12 repelling beads joined by 16 springs

Classical beads a to l move in a plane. Each of the springs ab, bc, be, cd, ch, cl, de, ef, el, fg, fi, fj, gh, hi, hj, jk has the energy r²/2, and each of the 66 pairs of beads adds −ln r, r being their distance. Springs can cross. Enclose the lowest energy E₀.

Bounds are rounded outwards (lower ones down, upper ones up), the best c down, and energies in other dimensions up. Unless stated otherwise, gaps come from the printed bounds, and shares of the gap are rounded so that they add up.

For any w > 0, −ln r ≥ m(w) − wr²/2 with m = (1 + ln w)/2, and equality at w = 1/r². Giving each pair a weight w leaves Σ m(w) plus a quadratic form in the positions, with the matrix Ω = L − L(w), where L is the springs' graph Laplacian and L(w) that of the weights. So Ω ⪰ 0 proves E₀ ≥ Σ m(w).

Equal weights. The degrees are 1, 3, 4, 2, 4, 4, 2, 4, 2, 3, 1, 2, and det(λ − L) = λ(λ − 1)(λ − 2)²(λ − 3)²(λ − 5)(λ² − 6λ + 4)(λ³ − 10λ² + 24λ − 8). Its lowest nonzero root, 0.39612, must cover the eigenvalue 12w of L(w), so w = 0.03301 and E₀ ≥ −79.57.

Paths. There are 16, 24, 19, 6, 1 pairs at graph distances D = 1, 2, 3, 4, 5. Try w = c/D². By Cauchy–Schwarz a pair's r² is at most D times the sum of r² along a shortest path, so it loads each spring there by c/D, shared equally among such paths. The loads, divided by c, are
ch ef: 1 + 6/2 + (15/2)/3 + 3/4 + (1/2)/5 = 7.35
bc be fj hj: 1 + (10/3)/2 + (23/6)/3 + 2/4 + (1/2)/5 = 4.5444
ab jk: 1 + 2/2 + 4/3 + 3/4 + 1/5 = 4.2833
cd cl de el fg fi gh hi: 1 + (7/3)/2 + (7/3)/3 + (1/2)/4 = 3.0694
Loads up to 1 keep Ω ⪰ 0, so c ≈ 0.1361. The unrounded c gives m ≈ −0.4974, −1.1905, −1.5960, −1.8836, −2.1068 and E₀ ≥ −80.27. Testing Ω directly allows c = 0.2194, for −64.50.

Free weights. E is convex in the Gram matrix of the beads, so its minimum in 11 dimensions is easy to find, and its unrounded distances give the best w, here rounded down.
pairs | D | r | w | m | r in 2D
ab jk | 1 | 2.112 | 0.224 | −0.2481 | 2.11
bc be fj hj | 1 | 2.176 | 0.211 | −0.2779 | 1.73–2.58
cd cl de el fg fi gh hi | 1 | 1.433 | 0.486 | 0.1392 | 1.21–1.51
ch ef | 1 | 3.295 | 0.0921 | −0.6924 | 3.37
ac ae fk hk | 2 | 4.246 | 0.0554 | −0.9466 | 3.84–4.69
bd bl gj ij | 2 | 2.143 | 0.217 | −0.2639 | 2.06
bf bh cj ej | 2 | 5.313 | 0.0354 | −1.1705 | 5.10–5.95
ce fh | 2 | 1.185 | 0.712 | 0.3302 | 0.85
cg ci df dh eg ei fl hl | 2 | 4.132 | 0.0585 | −0.9194 | 3.64–4.44
dl gi | 2 | 1.996 | 0.251 | −0.1912 | 2.43
ad al gk ik | 3 | 4.028 | 0.0616 | −0.8935 | 3.98
af ah ck ek | 3 | 7.384 | 0.0183 | −1.5004 | 7.21–8.06
bg bi dj jl | 3 | 5.937 | 0.0283 | −1.2824 | 6.13
bj | 3 | 7.326 | 0.0186 | −1.4923 | 7.68
cf eh | 3 | 3.501 | 0.0815 | −0.7536 | 2.52–4.22
dg di gl il | 3 | 4.900 | 0.0416 | −1.0898 | 4.34–4.97
ag ai dk kl | 4 | 7.949 | 0.0158 | −1.5739 | 8.21
aj bk | 4 | 9.423 | 0.0112 | −1.7459 | 9.79
ak | 5 | 11.526 | 0.00752 | −1.9451 | 11.91
Ω has the diagonal 0.455, 1.763, 1.705, 0.254, 1.705, 1.705, 0.254, 1.705, 0.254, 1.763, 0.455, 0.254, and exact elimination finds only the positive pivots 0.455, 0.440, 0.601, 0.01, 0.300, 0.170, 0.008, 0.01, 0.005, 0.03, 0.0009. So E₀ ≥ −52.28. Weights of 14 digits (0.01 s) give −52.23, and with the best of 150 descents in 2D,
−52.23 ≤ E₀ ≤ −51.34.

Relative to the spring energy, which the virial theorem fixes at 33, the gap is 86% with equal weights, 88% with paths, 40% with the best c and 2.7% with free weights. The relaxed optimum spans 5 dimensions (numerically), with Σx² = 121, 4.68, 1.99, 1.99, 1.40 along its principal axes. The trial has Σx² = 131, 5.89. Of the gap, from unrounded values, 0.5% is the quadratic form Ω, and the tangents lose 99.5%, led by the rows of ce (20.4%), bc (17.5%) and cf (14.4%). The best energies found in 1D (−46.92) and in 3D (−52.10) obey the same bound.